Certified bond orders and spin correlations of a C₁₂H₁₂ non-Kekulé diradical with one square in the Hubbard model

The molecule is C₁₂H₁₂, with the SMILES [CH2]C(=C)C([CH2])=C(C=C)C1=CC=C1. Its 12 carbons, numbered in that order, have one π orbital each, and the 12 bonds are 1–2–3, 4–5, 6–7–8, 9–10–11–12, 2–4, 4–6, 6–9 and 9–12. The Hamiltonian is H = −t Σ hᵢⱼ + U Σ nᵢ↑nᵢ↓, where hᵢⱼ = Σσ (c†ᵢσ cⱼσ + h.c.) hops along a bond. Here t = 1 and U = 6, so energies are in units of t.

Consider the lowest state of this finite lattice model with 12 π electrons and total spin S = Sᶻ = 0, or the equal mixture if there are several. We bound its expectation values of 12 local operators X, such as h₇₈, n₁↑n₁↓ and S₇·S₈. A bond's order is ⟨hᵢⱼ⟩/2.

Bounds are rounded outwards (lower ones down, upper ones up, after a tiny safety margin that can shift even round values). Ratios and percentages come from the printed numbers.

The Hückel levels are ±2.339, ±1.918, ±1.414, ±0.842, ±0.374 and 0 (twice), so 12 free electrons leave an open shell, with two in the two orbitals at 0. A Lanczos vector of spin 0 over 853,776 determinants shows that the lowest singlet has ⟨H⟩ ≤ −4.8124, against −3.8195 for the best determinant found, a correlation energy of 0.9929. So that singlet's ⟨X⟩ lies between the least and greatest values over all moments that obey its ceiling on ⟨H⟩, make ⟨A†B⟩ a positive semidefinite matrix, and have ⟨A†Z⟩ = 0 for Z = Σnᵢ − 12 and the total Sᶻ and S⁺. They are also invariant under spin rotations, particle–hole conjugation and the four permutations of the atoms that preserve H. A and B run over 1, cᵢσ, nᵢ, nᵢ↑nᵢ↓, cᵢ↑cᵢ↓ and the spins Sᵢ and the families below, together with adjoints, spin-rotated images and i ↔ j.

level | added | moments | ⟨H⟩ ≥ | room under the ceiling | room/correlation energy | seconds for all X
1 | nᵢ↓cᵢ↑ on the 12 atoms | 290 | −6.0830 | 1.2706 | 128% | 1.5
2 | Sᶻᵢcⱼ↑ + S⁻ᵢcⱼ↓ on the 12 bonds; Sᶻᵢcₖ↑ + S⁻ᵢcₖ↓ on the 14 pairs i, k two bonds apart | 954 | −4.9971 | 0.1847 | 19% | 17
3 | three-site density matrices, ρ ⪰ 0 on the 16 connected triples; Sᵢ×Sⱼ on the 12 bonds; nᵢcⱼ↑ on the 12 bonds; c†ᵢσ cⱼσ′ and cᵢσ cⱼσ′ on the 12 bonds | 1951 | −4.9477 | 0.1353 | 14% | 130
4 | stationarity conditions, ⟨[H, A†B]⟩ = 0, true of any eigenstate, for A and B of the form cᵢ↑ or nᵢ↓cᵢ↑ | 2003 | −4.9372 | 0.1248 | 13% | 140

Each end of each interval on ⟨X⟩ has its own verified certificate.

X | level 1 | level 2 | level 3 | level 4 | symmetry-averaged trial state
h₁₂ | [−0.13, 1.41] | [0.44, 1.09] | [0.496, 1.049] | [0.642, 0.839] | 0.795
h₂₄ | [−0.64, 1.75] | [0.08, 1.11] | [0.147, 1.017] | [0.244, 0.871] | 0.535
h₄₅ | [−0.61, 1.91] | [0.30, 1.43] | [0.379, 1.365] | [0.514, 1.099] | 0.904
h₄₆ | [−0.63, 1.78] | [0.14, 1.23] | [0.216, 1.152] | [0.289, 1.006] | 0.627
h₆₇ | [−0.63, 1.83] | [0.11, 1.24] | [0.169, 1.150] | [0.254, 0.965] | 0.608
h₇₈ | [−0.59, 1.95] | [0.36, 1.50] | [0.443, 1.435] | [0.593, 1.112] | 0.988
h₇₈ − h₂₄ | [−1.66, 2.06] | [−0.42, 1.13] | [−0.287, 1.052] | [−0.062, 0.798] | 0.453
n₁↑n₁↓ | [−0.001, 0.152] | [0.009, 0.071] | [0.0121, 0.0646] | [0.0258, 0.0436] | 0.0322
n₂↑n₂↓ | [0.00, 0.33] | [0.029, 0.138] | [0.035, 0.130] | [0.064, 0.097] | 0.075
S₁·S₃ | [−0.76, 0.76] | [−0.41, 0.25] | [−0.125, 0.239] | [−0.101, 0.226] | 0.219
S₂·S₄ | [−0.74, 0.74] | [−0.48, 0.11] | [−0.429, 0.069] | [−0.411, 0.059] | −0.178
S₇·S₈ | [−0.76, 0.76] | [−0.72, −0.13] | [−0.703, −0.219] | [−0.671, −0.240] | −0.566

No level proves that bond 7–8 has a higher order than 2–4 or that the spins on atoms 1 and 3 are ferromagnetically correlated, as in the trial state. Subtracting level 4's intervals of h₇₈ and h₂₄ would give [−0.278, 0.868], 1.33 times as wide as bounding the difference itself. Stationarity narrows the intervals by 6% for S₂·S₄ up to 66% for n₁↑n₁↓.

A worse trial state raises the ceiling. At level 3 the interval for h₂₄ then grows like this:

ceiling raised by | room | interval | width/√room
0 | 0.1353 | [0.147, 1.017] | 2.4
0.1 | 0.2353 | [0.026, 1.160] | 2.3
0.4 | 0.5353 | [−0.224, 1.441] | 2.3
2 | 2.1353 | [−1.004, 1.960] | 2.0

From the first row to the third, the width goes as the room to the power 0.47, near the ½ expected if the least energy at fixed ⟨X⟩ is quadratic in ⟨X⟩.